A one-dimensional complex A₂B₂ with contact forces

The real line holds two bosons A of mass 3 and charge −1 and two bosons B of mass 1 and charge 1. H = Σpᵢ²/2mᵢ + Σgᵢⱼδ(xᵢ − xⱼ) over six pairs (ħ = 1), with the charges' products g(AA) = 1, g(AB) = −1 and g(BB) = 1. Is A₂B₂ stable, and where is the bottom E of its spectrum?

Decimal bounds, including those on the margin of stability, are rounded outwards (lower ones down, upper ones up). Percentages come from the printed bounds.

A pair of reduced mass μ has the cusp exp(−κ|x|), with κ = −μg: κ(AA) = −1 × 3/2 = −3/2, κ(AB) = 1 × 3/4 = 3/4 and κ(BB) = −1 × 1/2 = −1/2. So AB is bound at −½ × 3/4 × 1 = −3/8.

Hall–Post: the internal kinetic energy is the sum of the pairs' relative ones with weights (mᵢ + mⱼ)/8, and each weight divides that pair's energy. Dropping the AA and BB repulsion leaves E ≥ −4 × (3/8)/(1/2) = −3.

Barta: E is at least the least Hψ/ψ of any positive ψ. The product ψ of the six cusps cancels every δ, and decays in each gap at the rate a = Σκ of the pairs spanning it. With vᵢ = −∂ᵢ ln ψ/mᵢ, the four orderings up to reflection have
ordering | a | v | Hψ/ψ = −Σ½mv²
AABB | 0, 3, 1 | 0, −1, 2, 1 | −3/2 − 2 − 1/2 = −4
ABAB | 0, −1/2, 1 | 0, 1/2, −1/2, 1 | −1/8 − 3/8 − 1/2 = −1
ABBA | 0, −1/2, 0 | 0, 1/2, −1/2, 0 | −1/8 − 1/8 = −1/4
BAAB | 1, −1/2, 1 | −1, 1/2, −1/2, 1 | −1/2 − 3/8 − 3/8 − 1/2 = −7/4
The least value, in AABB, proves E ≥ −4. The rate between AB and AB is −1/2, so ψ is not normalizable and is no trial state.

The v need not be a gradient. Squaring ∂ᵢ + mᵢvᵢ proves E ≥ −max Σ½mv² whenever the separation speeds of two neighbours, before and after their exchange, add up to at least −2g: −2 for AA, 2 for AB and −2 for BB. The optimum rounds to this, with v reversed and negated in mirror images.
ordering | v | Σ½mv²
AABB | 0, −0.53, 1.3, 0.3 | 1.31135
ABAB | −0.62, 0.06, 0.23, 1.14 | 1.30755
ABBA | −0.59, 0.5, −0.5, 0.59 | 1.2943
BAAB | −0.99, 0.33, −0.33, 0.99 | 1.3068
In AABB, for instance, AA has 2 × (−0.53) = −1.06, AB has 1.83 + 0.17 = 2 with ABAB and BB has 2 × (−1) = −2. Hence E ≥ −1.31135.

For an upper bound, let the rate in a gap depend freely on the two groups that it separates: a = 1 for A–AB₂, 0.98 for B–A₂B, 2.5 for A₂–B₂ and 0.62 for AB–AB.
ordering | probability | v | Σ½mv² | contacts Σga
AABB | 0.1103 | −1/3, −0.5, 1.52, 0.98 | 2.177 | 1 − 2.5 + 0.98 = −0.52
ABAB | 0.4448 | −1/3, 0.38, −0.12, 0.98 | 0.7407 | −1 − 0.62 − 0.98 = −2.6
ABBA | 0.2180 | −1/3, 0.38, −0.38, 1/3 | 0.4777 | −1 + 0.62 − 1 = −1.38
BAAB | 0.2269 | −0.98, 0.12, −0.12, 0.98 | 1.004 | −0.98 + 0.62 − 0.98 = −1.34
The unrounded entries give E ≤ −0.9172, and sums of 3, 8 and 24 such functions, with identical particles told apart and then symmetrized, give −0.9548, −0.9823 and −0.9967 (1.3 s).

Against E ≤ −0.9967, relative gaps are 201% for Hall–Post, 301% for Barta and 31% for the unrounded v, whose bound is −1.3074 (10 ms). Dropping the AA repulsion lowers that to −1.503. Dropping the BB repulsion lowers that to −1.692. Uncertified, the optimum's multipliers (and the trial state) give probability 0.294 (0.451) to ABAB, 0.278 (0.222) to BAAB and 0.335 (0.167) to AABB, the trial state's three likeliest orderings, while ⟨δ⟩ is under 0.01 (0.21) for AA, 0.71 (0.61) for AB and 0.22 (0.26) for BB.

The same bound on the fragments gives thresholds of at least −0.8188 for B + A₂B, −3/4 for AB + AB, at least −0.5770 for A + AB₂ and 0 for A₂ + B₂. So A₂B₂ is stable, by at least 0.1779, or about 18% of |E|.